12 repelling beads joined by 15 springs into two beads bridged by strands of 2, 3, 3, 3 and 4 springs

Classical beads a to l move in three dimensions. Each of the springs ab, ae, ag, ai, al, bc, cd, cf, ch, cj, de, fg, hi, jk, kl has the energy r²/2, and each of the 66 pairs of beads adds 1/r, r being their distance. Springs can cross. Enclose the lowest energy E₀.

Bounds are rounded outwards (lower ones down, upper ones up), the best c down, and energies in other dimensions up. Unless stated otherwise, gaps come from the printed bounds, and shares of the gap are rounded so that they add up.

For any w > 0, 1/r ≥ m(w) − wr²/2 with m = (3/2)w^(1/3), and equality at w = 1/r³. Giving each pair a weight w leaves Σ m(w) plus a quadratic form in the positions, with the matrix Ω = L − L(w), where L is the springs' graph Laplacian and L(w) that of the weights. So Ω ⪰ 0 proves E₀ ≥ Σ m(w).

Equal weights. The degrees are 5, 2, 5, 2, 2, 2, 2, 2, 2, 2, 2, 2, and det(λ − L) = λ(λ − 1)²(λ − 3)²(λ³ − 10λ² + 27λ − 21)(λ⁴ − 12λ³ + 45λ² − 61λ + 24). Its lowest nonzero root, 0.6651, must cover the eigenvalue 12w of L(w), so w = 0.05542 (rounded down) and E₀ ≥ 37.74.

Paths. There are 15, 30, 21 pairs at graph distances D = 1, 2, 3. Try w = c/D³. By Cauchy–Schwarz a pair's r² is at most D times the sum of r² along a shortest path, so it loads each spring there by c/D², shared equally among such paths. The loads, divided by c, are
al cj: 1 + 5/4 + (15/2)/9 = 3.0833
ae ag ai cd cf ch: 1 + 5/4 + 4/9 = 2.6944
ab bc: 1 + 5/4 + (3/2)/9 = 2.4167
jk kl: 1 + 2/4 + (9/2)/9 = 2
de fg hi: 1 + 2/4 + 4/9 = 1.9444
Loads up to 1 keep Ω ⪰ 0, so c ≈ 0.3243. The unrounded c gives m ≈ 1.0306, 0.5153, 0.3435 and E₀ ≥ 38.13. Testing Ω directly allows c = 0.4624, for 42.91.

Free weights. E is convex in the Gram matrix of the beads, so its minimum in 11 dimensions is easy to find, and its unrounded distances give the best w, here rounded down.
pairs | D | r | w | m | r in 3D
ab bc | 1 | 1.333 | 0.422 | 1.1251 | 1.11
ae ag ai cd cf ch | 1 | 1.525 | 0.281 | 0.9825 | 1.53–1.59
al cj | 1 | 1.651 | 0.222 | 0.9083 | 1.71
de fg hi | 1 | 1.244 | 0.519 | 1.2054 | 1.28–1.31
jk kl | 1 | 1.305 | 0.45 | 1.1495 | 1.36
ac | 2 | 1.767 | 0.181 | 0.8485 | 1.94
ad af ah ce cg ci | 2 | 2.127 | 0.103 | 0.7031 | 2.20–2.25
ak ck | 2 | 2.599 | 0.0569 | 0.5769 | 2.68
bd be bf bg bh bi | 2 | 2.035 | 0.118 | 0.7357 | 1.60–2.10
bj bl | 2 | 2.266 | 0.0858 | 0.6616 | 1.72
df dh eg ei fh gi | 2 | 2.377 | 0.0744 | 0.6309 | 1.95–3.01
dj el fj gl hj il | 2 | 2.621 | 0.0555 | 0.5722 | 2.34–3.24
jl | 2 | 2.063 | 0.113 | 0.7252 | 2.21
aj cl | 3 | 2.524 | 0.0621 | 0.5940 | 2.69
bk | 3 | 2.741 | 0.0485 | 0.5470 | 2.09
dg di ef eh fi gh | 3 | 2.683 | 0.0517 | 0.5588 | 2.33–3.28
dk ek fk gk hk ik | 3 | 3.346 | 0.0266 | 0.4478 | 3.01–4.05
dl ej fl gj hl ij | 3 | 3.071 | 0.0345 | 0.4883 | 2.88–3.65
Ω has the diagonal 2.904, 0.228, 2.904, 0.61, 0.61, 0.61, 0.61, 0.61, 0.61, 0.797, 0.778, 0.797, and exact elimination finds only the positive pivots 2.90, 0.113, 0.290, 0.424, 0.01, 0.394, 0.009, 0.341, 0.008, 0.01, 0.01. So E₀ ≥ 46.48. Weights of 14 digits (0.02 s) give 46.52, and with the best of 150 descents in 3D,
46.52 ≤ E₀ ≤ 47.26.

Relative to the upper bound, the gap is 20% with equal weights, 19% with paths, 9.2% with the best c and 1.6% with free weights. The relaxed optimum spans 5 dimensions (numerically), with Σx² = 12.7, 6.01, 5.65, 5.65, 1.40 along its principal axes. The trial has Σx² = 16.6, 9.07, 6.83. Of the gap, from unrounded values, 1.5% is the quadratic form Ω, and the tangents lose 98.5%, led by the rows of df (22.0%), bj (12.9%) and dg (11.5%). The best energies found in 1D (68.16) and in 2D (49.80) obey the same bound.